Bosons with three-body repulsion on the body-centred cubic lattice at filling 1

Each site of the infinite body-centred cubic lattice holds any number of bosons, n = b†b. A site has 8 neighbours.
H = −Σ_⟨ij⟩ K_ij + Σ u_i, with K_ij = b_i†b_j + h.c. and u = (16/3)n(n − 1)(n − 2).
Bound e, the lowest energy per site at mean density ⟨n⟩ = 1.

Bounds and percentage ranges are rounded outwards (lower ends down, upper ends up), and the tail's coefficients down. Gaps and other percentages come from the printed numbers.

Anderson's bound writes H as a sum of overlapping cluster Hamiltonians h, each at least its lowest level. A chemical potential handles the density: replacing u by v = u + 4n shifts e by 4. Each h conserves N = Σ n, so small N can be diagonalized (levels at or near the minimum are rounded down, to certified floors). For the tail of large N, h is bounded by a sum of one-site floors, since ±K_ij ≤ n_i + n_j.
A bond has h = −K₁₂ + (1/8)(v₁ + v₂). On |1, 1⟩, |2, 0⟩ (symmetrized) it is [1, −2; −2, 1]. For N = 0…4 the lowest levels are 0, −0.5, −1.0001, −0.964, −0.057. For whole n the floor is (2/3)n³ − 2n² + (5/6)n ≥ 3n − 7 on each end, so h ≥ 3N − 14, which is at least 1 from N = 5 on. So e ≥ −4 + 4 × (−1.0001) ≥ −8.001.

For the star of bonds around a site, let h be 0.53u + 2.21n at the centre, plus the mean of 0.47u + 2.2n − 4K over its 8 neighbours. For N = 0…12 the lowest levels are 0, −0.471, −0.942, −1.353, −1.696, −1.972, −2.187, −2.341, −2.437, −2.4728, −2.446, −2.353, −2.185, and none is below −1.933 from there to N = 20. For whole n the floor is (212/75)n³ − 8.48n² + 3.8633n ≥ 1.6n − 6.7801 on the centre and (47/150)n³ − 0.94n² + (241/600)n ≥ 1.6n − 3.65 on each of 8 tips, so h ≥ 1.6N − 35.9801, which is at least −2.3801 from N = 21 on. The stars add up to H with u replaced by u + 4.41n, so e ≥ −4.41 − 2.4728 ≥ −6.883.

Trial states bound e from above. The best Gutzwiller product of one-site states that was found has probabilities P(0), P(1), … ≈ 0.279, 0.458, 0.248, 0.015, <0.001, … with |⟨b⟩| = 0.94. From its unrounded amplitudes, on-site energy 0.513 and hopping −7.124 give e ≤ −6.611. Products of clusters of 2 sites, holding 1/8 of the bonds, give −6.618. Those of 4 sites, holding 1/4 of the bonds, give −6.626.

In the table, a cluster's bonds first have equal weights within a class, each with its share of its ends. Then each u, n and bond gets its own weight. The chemical potential is optimized for every entry. Sectors up to the listed N are certified one by one, on symmetric states, which hold the lowest level by Perron–Frobenius. Gaps from the reweighted bounds to −6.626 are relative to T = 7.13, the size of the hopping energy in the cluster product.
clusters | sites | N ≤ | states in the largest sector | e ≥ (equal) | e ≥ (reweighted) | gap | seconds
bonds | 2 | 24 | 13 | −8.001 | −8.001 | 19% | 0.1
4-rings | 4, 4 | 10 | 47 | −7.269 | −7.269 | 9.0% | 0.1
stars | 9 | 22 | 3262 | −6.884 | −6.883 | 3.6% | 2

For the stars, leaving the weights of n or of u unoptimized gives −6.883 or −6.884. With all weights free, also making equivalent sites agree on every P(n) up to n = 4 gives −6.882. At the reweighted optimum (−6.883) the 9-site cluster has N = 9, and P(n) ≈ 0.274, 0.466, 0.247, 0.013, <0.001, … on a site of degree 8, against 0.278, 0.459, 0.248, 0.015, <0.001, … in the cluster product. Thus −6.882 ≤ e ≤ −6.626, and the Gutzwiller bound is too high by 0.21% to 3.9% of T.

With the hopping scaled by s, using reweighted stars:
s | e ≥ | Gutzwiller e ≤ | its largest |⟨b⟩|
1/4 | −1.607 | −1.520 | 0.89
1/2 | −3.307 | −3.147 | 0.91
3/4 | −5.073 | −4.851 | 0.93
5/4 | −8.726 | −8.409 | 0.95
3/2 | −10.593 | −10.238 | 0.96
2 | −14.379 | −13.956 | 0.97
As e is concave in s, the true hopping energy at s = 1 is at least (−14.379 + 6.626)/1 = −7.753 and at most (−6.626 + 1.607)/0.75 = −6.692.